N-representability conditions along a potential curve: starting from 4 electrons in 6 orbitals of the molecule [BeH][GeH]=[O] with its Be–H4 bond stretched to 1.45 Å

We compare three geometries.
A. The molecule BeGeH₂O (SMILES [BeH][GeH]=[O]), with its Be–H4 bond stretched from 1.28 to 1.45 Å. It lies in the xy plane. Bond lengths in Å: Be–Ge 2.18.
B. The molecule BeGeH₂O, with its Be–H4 bond stretched from 1.28 to 2.25 Å. It lies in the xy plane. Bond lengths in Å: Be–Ge 2.18.
C. The molecule BeGeH₂O, with its Be–H4 bond stretched from 1.28 to 2.65 Å. It lies in the xy plane. Bond lengths in Å: Be–Ge 2.18.

We keep 4 electrons in 6 atom-centred combinations of RHF/def2-SVP orbitals, and freeze the other 42. They are 1 = sp(Be→Ge), 2 = sp(Ge→Be), 3 = sp(Be→H4), 4 = s(H4), 5 = pz(Be), 6 = p(Be).

H = Σ h_pq E_pq + ½ Σ (pq|rs)(E_pq E_rs − δ_qr E_ps), where E_pq = a_p†a_q + b_p†b_q, and a and b annihilate up and down electrons. Our bounds are for this finite model, defined by these rounded integrals, with h_pq = h_qp, (pq|rs) = (qp|rs) = (rs|pq) and all others zero. Repulsion integrals under 8 were replaced by their mean field. All energies are in millihartree. H leaves out the nuclear repulsion and the frozen electrons' energy, which change with the geometry, so only the gaps can be compared between geometries. Each integral is given at A/B/C.
h11 = −1187/−1124/−1103, h22 = −1148/−1096/−1080, h33 = −1147/−1105/−1062, h44 = −1236/−1085/−1023, h55 = −1138/−1048/−1018, h66 = −1112/−1038/−1009, h12 = −332/−330/−329, h13 = −34/−36/−36, h14 = 35/15/8, h16 = 9/3/4, h23 = 37/22/25, h24 = −65/−23/−17, h26 = 25/25/23, h34 = −285/−83/−43, h36 = −3/−2/1, h46 = 28/18/15
(11|11) = 448/447/447, (11|22) = 336/335/334, (11|33) = 331/309/300, (11|44) = 241/181/162, (11|55) = 356/357/357, (11|66) = 354/356/356, (22|22) = 513/510/509, (22|33) = 226/214/209, (22|44) = 174/140/128, (22|55) = 251/251/250, (22|66) = 248/249/249, (33|33) = 448/437/422, (33|44) = 393/297/261, (33|55) = 366/348/339, (33|66) = 365/348/340, (44|44) = 830/676/632, (44|55) = 285/213/189, (44|66) = 284/212/188, (55|55) = 374/374/374, (55|66) = 335/335/335, (66|66) = 379/378/378
(12|12) = 10/11/11, (13|13) = 14/10/9, (15|15) = 49/52/53, (16|16) = 47/50/51, (23|23) = 9/10/10, (34|34) = 10/0/0, (35|35) = 56/48/44, (36|36) = 55/47/44, (56|56) = 21/21/20
(11|12) = 22/25/26, (11|13) = −15/−9/−9, (11|14) = 26/16/13, (11|23) = −8/−9/−10, (11|34) = −10/−15/−15, (11|36) = −14/−10/−9, (22|12) = 27/28/28, (22|13) = −12/−10/−10, (22|14) = 20/11/9, (22|23) = −35/−37/−38, (22|26) = −11/−9/−8, (22|34) = 0/−8/−8, (22|36) = −14/−10/−8, (33|13) = −8/−10/−9, (33|16) = −17/−15/−14, (33|23) = 26/30/30, (33|34) = 9/−8/−11, (44|13) = −13/−11/−9, (44|14) = −35/−9/0, (44|16) = −18/−12/−9, (44|23) = 29/23/20, (44|24) = −12/−8/0, (44|34) = −9/−13/−14, (44|46) = −9/0/0, (55|12) = 9/10/11, (55|23) = 9/9/8, (55|34) = 0/−12/−13, (66|12) = 0/9/10, (66|14) = 8/0/0, (66|23) = 11/10/9, (66|34) = 0/−12/−13, (66|36) = 10/8/0
(13|16) = −11/−8/0, (13|36) = −12/−9/0, (15|35) = 30/28/28, (16|36) = 26/26/26

We want one set of conditions that bounds the energy E of the lowest singlet well at all three geometries. Which are needed where? The variational 2-RDM (two-electron reduced density matrix) lower bound, or bootstrap, is a semidefinite program. Its unknowns are the one- and two-body moments (expectation values), and it minimizes ⟨H⟩ under conditions that the true state meets. The moments that it finds, the minimizer, need not be those of any state. They can be taken real, and averaged over spin rotations and the changes of orbitals' signs that leave H unchanged. We start with the sum rules ⟨N⟩ = 4, ⟨E_pq N⟩ = 4⟨E_pq⟩ and ⟨S²⟩ = 0, and with ⟨O†O⟩ ≥ 0 for every O that removes two electrons (the P condition), adds two (Q) or moves one (G). At each step we try further conditions, going on to larger ones, up to a limit, if none gains much. We shortlist them by their results, and from that list keep the cheapest that lowers the largest gap at least three quarters as much as the best.

For orbital 1, say, α1 = a1†a1, β1 = b1†b1, α1′ = 1 − α1, n1 = E11, q1 = n1 − 1, S1 is its spin, and s1 and d1 project on single and double occupation. Numbers are computed in floating point unless they are called proved. Proved bounds are rounded outwards. Unproved energies and gains can be off by 1 in their last digit, as we round them so that they add up. Working uses the printed numbers, an expectation value given without working uses the unrounded moments, and a 0 may be a small number rounded.

The upper bounds come from trial states. Their main configurations are given as the number of electrons in each orbital, with their weights rounded down.
At A, the lowest singlet eigenvector is at −4046.107, with 111100 33.1%, 021100 16.3%, 110200 12.3%, 201100 10.4%, 112000 9.4%, 020200 5.8%.
At B, the lowest singlet eigenvector is at −3619.404, with 111100 40.8%, 021100 19.1%, 201100 13.5%, 110200 8.8%, 112000 5.3%, 020200 3.6%.
At C, the lowest singlet eigenvector is at −3493.101, with 111100 44.8%, 021100 20.9%, 201100 15.0%, 110200 6.5%, 112000 3.2%, 020200 2.5%.

Step 1. P, Q and G leave gaps of 0.641, 1.196 and 1.291.

We look at A. We show a few of the moments, rounded, in units of 10⁻⁵. We mostly pick ones that differ a lot from the trial state's, or that a test below depends on.
moment | meaning | trial state | minimizer
d5 | pz(Be) doubly occupied | 183 | 227
S1·S3 | spin correlation of sp(Be→Ge) and sp(Be→H4) | −173 | 47
S1·S4 | spin correlation of sp(Be→Ge) and s(H4) | 4 | −258
S2·S3 | spin correlation of sp(Ge→Be) and sp(Be→H4) | −28 | −257
S4·S5 | spin correlation of s(H4) and pz(Be) | 0 | −26
E31 | an electron from sp(Be→Ge) to sp(Be→H4) | −4066 | −3892
E51E53 | electrons from sp(Be→Ge) to pz(Be) and from sp(Be→H4) to pz(Be) | −1695 | −2004
Against the trial state, the minimizer changes the terms of H that move no electrons by −0.80. Among the others, it saves most on moving an electron from sp(Be→Ge) to sp(Be→H4) (−0.31), then two electrons from sp(Be→Ge) and sp(Be→H4) to pz(Be) (−0.19), then a pair from sp(Be→H4) to p(Be) (−0.16).

To find the numbered tests, we scan thousands of simple inequalities at the minimizer, and pick a few that it breaks, favouring short ones with a large estimated gain.

(1) X = α4 + α5 − β5 takes integer values, so X(X − 1) ≥ 0.
⟨½X(X − 1)⟩ = ⟨β5 + α4α5 − α4β5 − α5β5⟩ = 231 + 39 − 57 − 227 = −14, which is impossible. The trial state gives 0.

We look at B. The unit is now 10⁻⁴.
moment | meaning | trial state | minimizer
d5 | pz(Be) doubly occupied | 25 | 33
S1·S3 | spin correlation of sp(Be→Ge) and sp(Be→H4) | −79 | −170
S2·S3 | spin correlation of sp(Ge→Be) and sp(Be→H4) | 72 | 158
S4·S5 | spin correlation of s(H4) and pz(Be) | 0 | −10
E31 | an electron from sp(Be→Ge) to sp(Be→H4) | 472 | 525
Against the trial state, the minimizer changes the terms of H that move no electrons by −1.02. Among the others, it saves most on moving an electron from sp(Be→Ge) to sp(Be→H4) (−0.79), then a pair from sp(Be→Ge) to pz(Be) (−0.28), then a pair from sp(Be→Ge) to p(Be) (−0.26).

(2) W = S4·S5 − S1·S5 vanishes unless pz(Be) has an unpaired electron. If only orbital 4 has one too, W ≥ −¾, and if only 1 has, W ≥ −¼. If both have, W is 0 in the quartet and ±½√3 in the doublets. So, rounding down, W ≥ −⅞ s5.
⟨⅞ s5 + S4·S5 − S1·S5⟩ = ⅞(4) + (−10) − 4 = −10.5, which is impossible. The trial state gives 0.

We look at C.
moment | meaning | trial state | minimizer
d5 | pz(Be) doubly occupied | 28 | 37
S1·S3 | spin correlation of sp(Be→Ge) and sp(Be→H4) | −103 | −213
S1·S4 | spin correlation of sp(Be→Ge) and s(H4) | 74 | 173
S4·S5 | spin correlation of s(H4) and pz(Be) | 0 | −15
E31 | an electron from sp(Be→Ge) to sp(Be→H4) | 741 | 805
Against the trial state, the minimizer changes the terms of H that move no electrons by −0.75. Among the others, it saves most on moving an electron from sp(Be→Ge) to sp(Be→H4) (−0.92), then a pair from sp(Be→Ge) to pz(Be) (−0.38), then a pair from sp(Be→Ge) to p(Be) (−0.32).

(3) Let T = S4 + S5 + S6, the spin of s(H4), pz(Be) and p(Be), and X = s4 − s5 − s6. If just 4 is singly occupied, X = 1 and a spin is left over, so T² ≥ ¾. Otherwise X ≤ 0. So T² ≥ ¾X.
⟨T² − ¾X⟩ = ⟨(3/2) s5 + (3/2) s6 + 2 S4·S5 + 2 S4·S6 + 2 S5·S6⟩ = (3/2)(6) + (3/2)(38) + 2(−15) + 2(−36) + 2(1) = −34, which is impossible. The trial state gives 2.6.

(4) The spin of pz(Be) can't pair fully with sp(Be→H4) and s(H4) at once. They have spin j ≤ 1, and its product with a spin ½ is at least −(j + 1)/2. So S5·(S3 + S4) ≥ −s5.
⟨s5 + S3·S5 + S4·S5⟩ = 6 + 1 + (−15) = −8, which is impossible. The trial state gives 0.

Erdahl's T1 condition is ⟨O†O + OO†⟩ ≥ 0 for any sum O of products of three annihilators. The three-body terms cancel. Braces limit O to some orbitals. Three sets in braces give the orbitals for each of O's three factors. Doublet or quartet limits O to that spin. We can ask that a few orbitals have a positive reduced density matrix, with only the electron numbers and spins that the other orbitals can complete. Its higher moments are new unknowns, shared with any other condition on those orbitals.
A condition's cost is its number of Lagrange multipliers: one for an equation or inequality, and r(r + 1)/2 for each spin block with r rows, which makes 2034 for P, Q and G. Its gain is the rise in the bound when we add it and solve again.
To search for good orbitals for a type of condition, we estimate the gains of many choices at one geometry, solve with up to three of the most promising, and list the best at that geometry. Other candidates may just take the orbitals of a numbered test. In all we solve with 18 conditions, and list 13.
condition | cost | gain at A | gain at B | gain at C | largest gap
(1) alone | 1 | 0.016 | 0.039 | 0.051 | 1.240
(2) alone | 1 | 0.017 | 0.050 | 0.069 | 1.222
(4) alone | 1 | 0.010 | 0.038 | 0.057 | 1.234
(1) for every choice of orbitals | 30 | 0.026 | 0.079 | 0.159 | 1.132
density matrix of {1,2,4} | 91 | 0.139 | 0.202 | 0.227 | 1.064
density matrix of {4,5,6} | 91 | 0.034 | 0.084 | 0.172 | 1.119
density matrix of {3,4,5} | 91 | 0.024 | 0.046 | 0.062 | 1.229
(2) for every choice of orbitals | 120 | 0.023 | 0.090 | 0.173 | 1.118
doublet T1 on {1,2}{2,4}{1,3,4} | 120 | 0.021 | 0.021 | 0.014 | 1.277
T1 on {1,2,3,4} | 220 | 0.023 | 0.025 | 0.016 | 1.275
T1 on {1,2,5,6} | 220 | 0.021 | 0.022 | 0.034 | 1.257
density matrices of {1,4,5}, {3,4,6} and {4,5,6} | 273 | 0.058 | 0.166 | 0.216 | 1.075
T1 on {5}{1,2,3,4}{2,3,4,6} | 331 | 0.108 | 0.081 | 0.088 | 1.203
We keep the density matrix of {1,2,4}, and the gaps become 0.502, 0.994 and 1.064.

Step 2. The largest gap is at C.
moment | meaning | trial state | minimizer
S1·S3 | spin correlation of sp(Be→Ge) and sp(Be→H4) | −103 | −163
S1·S4 | spin correlation of sp(Be→Ge) and s(H4) | 74 | 123
S1·S5 | spin correlation of sp(Be→Ge) and pz(Be) | 0 | 6
E31 | an electron from sp(Be→Ge) to sp(Be→H4) | 741 | 790
E65² | a pair from pz(Be) to p(Be) | 53 | 68

(5) The spin of sp(Be→Ge) can couple to pz(Be) only while that holds one electron, and S1·S5 is −¾ in a singlet and ¼ in a triplet. So S1·S5 ≤ ¼ s5.
⟨¼ s5 − S1·S5⟩ = ¼(8) − 6 = −4, which is impossible. The trial state gives 0.

T2 is like T1, but for products of a creator followed by two annihilators.
(6) This tests the amplitude for moving a pair from pz(Be) to p(Be) with the T2 operators u = b5†a4a6 and v = b6†a4a5, writing (u,v) for ⟨u†v + vu†⟩.
(u,u) = ⟨α4β5′α6 + α4′β5α6′⟩ = ⟨β5 − α4β5 + α4α6 − β5α6⟩ = 40 − 22 + 10 − 1 = 27
(v,v) = ⟨α4α5β6′ + α4′α5′β6⟩ = ⟨β6 + α4α5 − α4β6 − α5β6⟩ = 52 + 10 − 34 − 1 = 27
(u,v) = ⟨−a6†b6†b5a5⟩ = −34
For O = u + v, (O,O) = 27 + 27 + 2(−34) = −14, which is impossible. The trial state gives 1.

We solve with 13 conditions, and list 8.
condition | cost | gain at A | gain at B | gain at C | largest gap
(6) with any coefficients | 3 | 0.006 | 0.080 | 0.154 | 0.914
(5) for every choice of orbitals | 30 | 0.009 | 0.036 | 0.051 | 1.013
(6) for every choice of orbitals | 60 | 0.006 | 0.080 | 0.154 | 0.914
density matrix of {4,5,6} | 91 | 0.028 | 0.133 | 0.206 | 0.861
doublet T1 on {4}{5,6}{1,3,4,6} | 91 | 0.000 | 0.004 | 0.040 | 1.024
density matrices of {1,4,5}, {2,4,5} and {4,5,6} | 273 | 0.046 | 0.136 | 0.220 | 0.858
quartet T2 on {1,2,3,4} | 300 | 0.192 | 0.460 | 0.486 | 0.578
T1 on {2,4}{3,4,5}{3,4,5,6} | 396 | 0.000 | 0.026 | 0.073 | 0.991
We keep quartet T2 on {1,2,3,4}, and the gaps become 0.310, 0.534 and 0.578.

Step 3. The largest gap is at C. The unit is now 10⁻⁵.
moment | meaning | trial state | minimizer
d5 | pz(Be) doubly occupied | 280 | 313
S1·S3 | spin correlation of sp(Be→Ge) and sp(Be→H4) | −1033 | −1374
S2·S3 | spin correlation of sp(Ge→Be) and sp(Be→H4) | 964 | 1279
S4·S5 | spin correlation of s(H4) and pz(Be) | 0 | −20
E31 | an electron from sp(Be→Ge) to sp(Be→H4) | 7408 | 7648

(7) This tests the amplitude for moving an electron from sp(Be→H4) to s(H4) with the T2 operators u = b5†a4a5, v = b5†a3a5 and w = b5†a2a5.
(u,u) = ⟨α4α5β5′ + α4′α5′β5⟩ = ⟨β5 + α4α5 − α4β5 − α5β5⟩ = 316 + 138 − 152 − 313 = −11, which is already impossible
(v,v) = ⟨α3α5β5′ + α3′α5′β5⟩ = ⟨β5 + α3α5 − α3β5 − α5β5⟩ = 316 + 15 − 16 − 313 = 2
(w,w) = ⟨α2α5β5′ + α2′α5′β5⟩ = ⟨β5 + α2α5 − α2β5 − α5β5⟩ = 316 + 95 − 93 − 313 = 5
(u,v) = ⟨a4†a3α5 − a4†a3β5⟩ = 33 − 41 = −8
(u,w) = ⟨a4†a2α5 − a4†a2β5⟩ = −32 − (−39) = 7
(v,w) = ⟨a3†a2α5 − a3†a2β5⟩ = −22 − (−25) = 3
For O = 4u + 2v − w, (O,O) = 16(−11) + 4(2) + 5 + 16(−8) − 8(7) − 4(3) = −359, which is impossible. The trial state gives 0.

T2′ extends T2 by letting each of its two squares add its own single annihilators, on any of the same orbitals, to O.
We solve with 20 conditions, and list 10.
condition | cost | gain at A | gain at B | gain at C | largest gap
(7) alone | 1 | 0.005 | 0.006 | 0.002 | 0.576
T2 on {5}†{5}{2,3,4} | 27 | 0.006 | 0.011 | 0.005 | 0.573
T1 on {5}{1,2}{1,2,3,6} | 93 | 0.000 | 0.000 | 0.006 | 0.572
T1 on {3,4,5,6} | 220 | 0.000 | 0.033 | 0.015 | 0.563
doublet T1 on {5}{1,2,4,6}{1,2,3,4,6} | 300 | 0.014 | 0.018 | 0.023 | 0.555
T1 on {1,2,4}{1,2,4}{2,3,4,6} | 379 | 0.000 | 0.000 | 0.006 | 0.572
T2′ on {4,5,6} | 606 | 0.004 | 0.011 | 0.008 | 0.570
quartet T2 on {1,2,3,4}†{1,3,4,6}{2,3,4,6} | 820 | 0.168 | 0.279 | 0.289 | 0.289
T1 on {1,2,3,5,6} | 875 | 0.000 | 0.022 | 0.077 | 0.512
T1 on {1,2}{1,2,3,4}{2,3,4,5,6} | 1008 | 0.002 | 0.004 | 0.034 | 0.544
We keep quartet T2 on {1,2,3,4}†{1,3,4,6}{2,3,4,6}, and the gaps become 0.142, 0.255 and 0.289.

Step 4. The largest gap is at C.
moment | meaning | trial state | minimizer
d5 | pz(Be) doubly occupied | 280 | 300
q2q3 | excess electrons in sp(Ge→Be) times excess electrons in sp(Be→H4) | 384 | 716
S1·S3 | spin correlation of sp(Be→Ge) and sp(Be→H4) | −1033 | −1161
S4·S5 | spin correlation of s(H4) and pz(Be) | 0 | −39
E31 | an electron from sp(Be→Ge) to sp(Be→H4) | 7408 | 7480

(8) The spin of pz(Be) can't pair fully with sp(Ge→Be) and s(H4) at once. They have spin j ≤ 1. So S5·(S2 + S4) ≥ −s5.
⟨s5 + S2·S5 + S4·S5⟩ = 29 + (−6) + (−39) = −16, which is impossible. The trial state gives 0.

(9) W = S4·S5 − 2 S5·S6 vanishes unless pz(Be) has an unpaired electron. If only orbital 4 has one too, W ≥ −¾, and if only 6 has, W ≥ −½. If both have, W is −¼ in the quartet and ¼ ± ½√7 in the doublets. So, rounding down, W ≥ −(9/8) s5.
⟨(9/8) s5 + S4·S5 − 2 S5·S6⟩ = (9/8)(29) + (−39) − 2(10) ≈ −26.4, which is impossible. The trial state gives 0.

We solve with 20 conditions, and list 11. From a long list like this one we also drop some at random, but never the best of all at that geometry.
condition | cost | gain at A | gain at B | gain at C | largest gap
(9) alone | 1 | 0.000 | 0.001 | 0.001 | 0.288
(8) for every choice of orbitals | 60 | 0.000 | 0.001 | 0.001 | 0.288
density matrix of {4,5,6} | 91 | 0.001 | 0.002 | 0.013 | 0.276
density matrix of {2,4,5} | 91 | 0.001 | 0.002 | 0.001 | 0.288
T1 on {3,4,5,6} | 220 | 0.000 | 0.020 | 0.002 | 0.287
density matrix of {1,2,3,4} | 507 | 0.082 | 0.132 | 0.184 | 0.123
doublet T1 on {1,2,3,4}{1,2,3,4}{2,3,4,5} | 666 | 0.002 | 0.000 | 0.000 | 0.289
T1 on {2,4,6}{1,2,3,4}{1,3,4,6} | 796 | 0.004 | 0.007 | 0.001 | 0.288
T1 on {2,3,4,5,6} | 875 | 0.022 | 0.040 | 0.013 | 0.276
density matrices of {1,2,3,4} and {1,3,4,6} | 1014 | 0.104 | 0.184 | 0.217 | 0.072
quartet T2 on {1,3,5,6}†{1,3,4,5,6}{2,3,4,5,6} | 1830 | 0.035 | 0.076 | 0.052 | 0.237
We keep the density matrix of {1,2,3,4}, and the gaps become 0.060, 0.123 and 0.105.

The non-parallelity error, the largest gap less the smallest, has gone from 0.650 to 0.063. For comparison, P, Q and G would leave 0.224, 0.564 and 0.688 with all of T1 at a cost of 2695, or 0.004, 0.007 and 0.007 with all of T2′ at a cost of 30201.

For the conditions that we kept, the Lagrange multipliers write H as a constant plus terms with nonnegative expectation values (a sum-of-squares certificate, too long to print). Rounding them and the trial states, checking in exact arithmetic and rounding the result outwards proves −4046.168 ≤ E(A) ≤ −4046.107, −3619.528 ≤ E(B) ≤ −3619.404 and −3493.207 ≤ E(C) ≤ −3493.100.
Evaluating the certificate in the trial state shows where the remaining gap at B is, rounded so as to add up: 0.014 in P, 0.031 in Q, 0.037 in G, 0.026 in quartet T2 on {1,2,3,4}†{1,3,4,6}{2,3,4,6} and 0.015 in the density matrix of {1,2,3,4}. The other conditions have under 0.001 each.